Josephson array at offset charge 1/2 on the Laves graph: moment bootstrap

On the infinite Laves graph (the cubic (10,3)-a net), each site has a phase θ and an integer charge n = −i∂/∂θ. A site has 3 neighbours. With ν = n − 1/2 and θ_ij = θ_i − θ_j,
H = ½ Σ ν_i² − (1/8) Σ_⟨ij⟩ cos θ_ij.
Bound the ground-state energy per site, e.

Bounds and proved ranges are rounded outwards (lower ends down, upper ends up). Gaps come from the rounded bounds.

A first lower bound is an uncertainty relation. Let C + iS = (1/8) Σ_j exp i(θ − θ_j) around a site, so that C² + S² ≤ 9/64. For A = ν − i(0.8)S, A†A ≥ 0 reads ν² ≥ 0.8C − 0.64S². A site's energy is at least ½ν² − ½C ≥ 0.32C² − 0.1C − 0.045, so e ≥ −0.053. Using instead ν² ≥ 1/4 and C ≤ 3/8 gives −1/16.

Trial states give the upper bounds 0.0688 from a mean-field product with ⟨n⟩ = 0.50 and |⟨exp iθ⟩| = 0.59; 0.0652 from a product of clusters of 4 sites.

The bootstrap works with the moments of a large periodic lattice's ground state, which stays a ground state when averaged over the space group, complex conjugation, the global phase and (θ, ν) → (−θ, −ν). Let 1 be a neighbour of site 0, with a prime for another such neighbour, and average over the choices. Products are Weyl-ordered. Then
e = ½⟨ν²⟩ − (3/16)⟨cos(θ₀ − θ₁)⟩.
Minimizing this under constraints that the ground state obeys gives a lower bound. For any operators O, the matrix ⟨O†O′⟩ is positive (positivity), and ⟨[H, O]⟩ = 0 (stationarity). As no O can lower the energy, the matrix G(O, O′) = ½⟨O†[H, O′] + O′†[H, O]⟩ is positive too (stability). For example,
⟨[H, ν₀ exp i(θ₀ − θ₁)]⟩ = −1/16 − (1/8)⟨cos(θ₁ − θ₁′)⟩ − ⟨ν₀ν₁ cos(θ₀ − θ₁)⟩ + ⟨ν₀² cos(θ₀ − θ₁)⟩ + (1/16)⟨cos(2θ₀ − 2θ₁)⟩ + (1/8)⟨cos(2θ₀ − θ₁ − θ₁′)⟩ = 0
G(ν, ν) = (3/16)⟨cos(θ₀ − θ₁)⟩
G(exp(iθ), exp(iθ)) = 1/2
G(ν exp(iθ), ν exp(iθ)) = 1/8 + (3/2)⟨ν²⟩ + (3/16)⟨cos(θ₀ − θ₁)⟩
G(exp(iθ), ν exp(iθ)) = 1/4 + ⟨ν²⟩

The first rung is positivity for the operators 1, ν₀, and ν_j and exp ±iθ_0j for the 3 neighbours j of site 0. Later rungs add stationarity and stability, which grow with the moments in use, and these groups of operators (not counting any that the first rung has):
phases (22 operators): exp iθ within three steps
far (54 operators): ν and exp iθ_ij on bonds with an end within two steps
two-step (18 operators): exp iθ_ik for two-step paths ijk that contain site 0
doubles (36 operators): exp 2iθ_ij on bonds with an end within one step, and exp ±i(θ_ji + θ_jk) for paths ijk that contain site 0
kicks (56 operators): exp iθ_i times 1, ν_i, ν_j or exp iθ_ij on the same bonds
currents (36 operators): ν_i exp ±iθ_ij there
integers: ⟨O†N(N − 1)O′⟩ is positive for phase factors O, as N = n₀ or n₀ + n_j is a whole number
Each dual certificate is checked in interval arithmetic. Its residual is controlled by a priori bounds from ⟨ν²⟩ ≤ 0.63, which holds because e is at most the energy of n = 0.

Each row keeps the earlier constraints. Where there was a choice, the first column shows the gap that each candidate would leave, and the best was taken. Gaps to 0.0652 are relative to the best trial state's gain over the state n = 0, which is 1/8 − 0.0652 = 0.0598.
gap if added | added | moments | largest matrix | e ≥ | gap | seconds (other candidates excluded)
– | first rung | 7 | 11 | −0.0397 | 175% | 0.01
phases 175%, far 168%, two-step 159%, doubles 150%, kicks 135%, currents 139%, integers 98%, stationarity 175%, stability 175% | integers | 25 | 11 | 0.0064 | 98% | 0.01
phases 98%, far 89%, two-step 86%, doubles 75%, kicks 34%, currents 40%, stationarity 97%, stability 98% | kicks | 134 | 56 | 0.0447 | 34% | 0.05
phases 33%, far 34%, two-step 34%, doubles 34%, currents 26%, stationarity 32%, stability 34% | currents | 171 | 56 | 0.0495 | 26% | 0.07
phases 25%, far 26%, two-step 26%, doubles 26%, stationarity 26%, stability 26% | phases | 199 | 68 | 0.0504 | 25% | 0.1
far 25%, two-step 24%, doubles 25%, stationarity 25%, stability 25% | two-step | 309 | 68 | 0.0507 | 24% | 0.2
far 24%, doubles 24%, stationarity 24%, stability 24% | doubles | 373 | 101 | 0.0508 | 24% | 0.3
far 24%, stationarity 24%, stability 24% | far | 678 | 155 | 0.0509 | 24% | 1
stationarity 24%, stability 23% | stability | 1578 | 155 | 0.0513 | 23% | 9
– | stationarity | 1578 | 155 | 0.0515 | 23% | 6
The last rung has 113 stationarity equations. Its gap is 130% without integers, 25% without currents, 24% without doubles, 24% without far, 24% without two-step, 24% without stability and still 23% without any one of kicks, stationarity or phases.

Some optimal moments of the first and last rungs follow. They are uncertified, and quantities at an optimum use their unrounded values. Extremizing a moment on the last rung, with the energy held below the best trial state's, proves a range for it. A dash marks a first-rung moment that isn't in e, or a range that wasn't calculated.
moment | first rung | last rung | proved range
⟨ν²⟩ | 0.060 | 0.265 | 0.254 to 0.307
⟨cos(θ₀ − θ₁)⟩ | 0.37 | 0.43 | 0.33 to 0.47
⟨ν₀ν₁⟩ | – | −0.05 | −0.15 to 0.07
⟨cos(2θ₀ − 2θ₁)⟩ | – | 0.008 | –
At the last optimum, G(exp(iθ), ν exp(iθ))² ≤ G(exp(iθ), exp(iθ)) G(ν exp(iθ), ν exp(iθ)) reads 0.515² ≤ 0.500 × 0.604. In all, 0.0515 ≤ e ≤ 0.0652.

With integers, kicks, currents, phases and two-step added, at other Josephson couplings:
factor | e ≥ | trial state's e | ⟨ν²⟩
1/4 | 0.1081 | 0.1120 | 0.249 to 0.265
1/2 | 0.0901 | 0.0976 | 0.249 to 0.286
2 | −0.042 | −0.013 | 0.25 to 0.46
4 | −0.258 | −0.208 | 0.27 to 0.71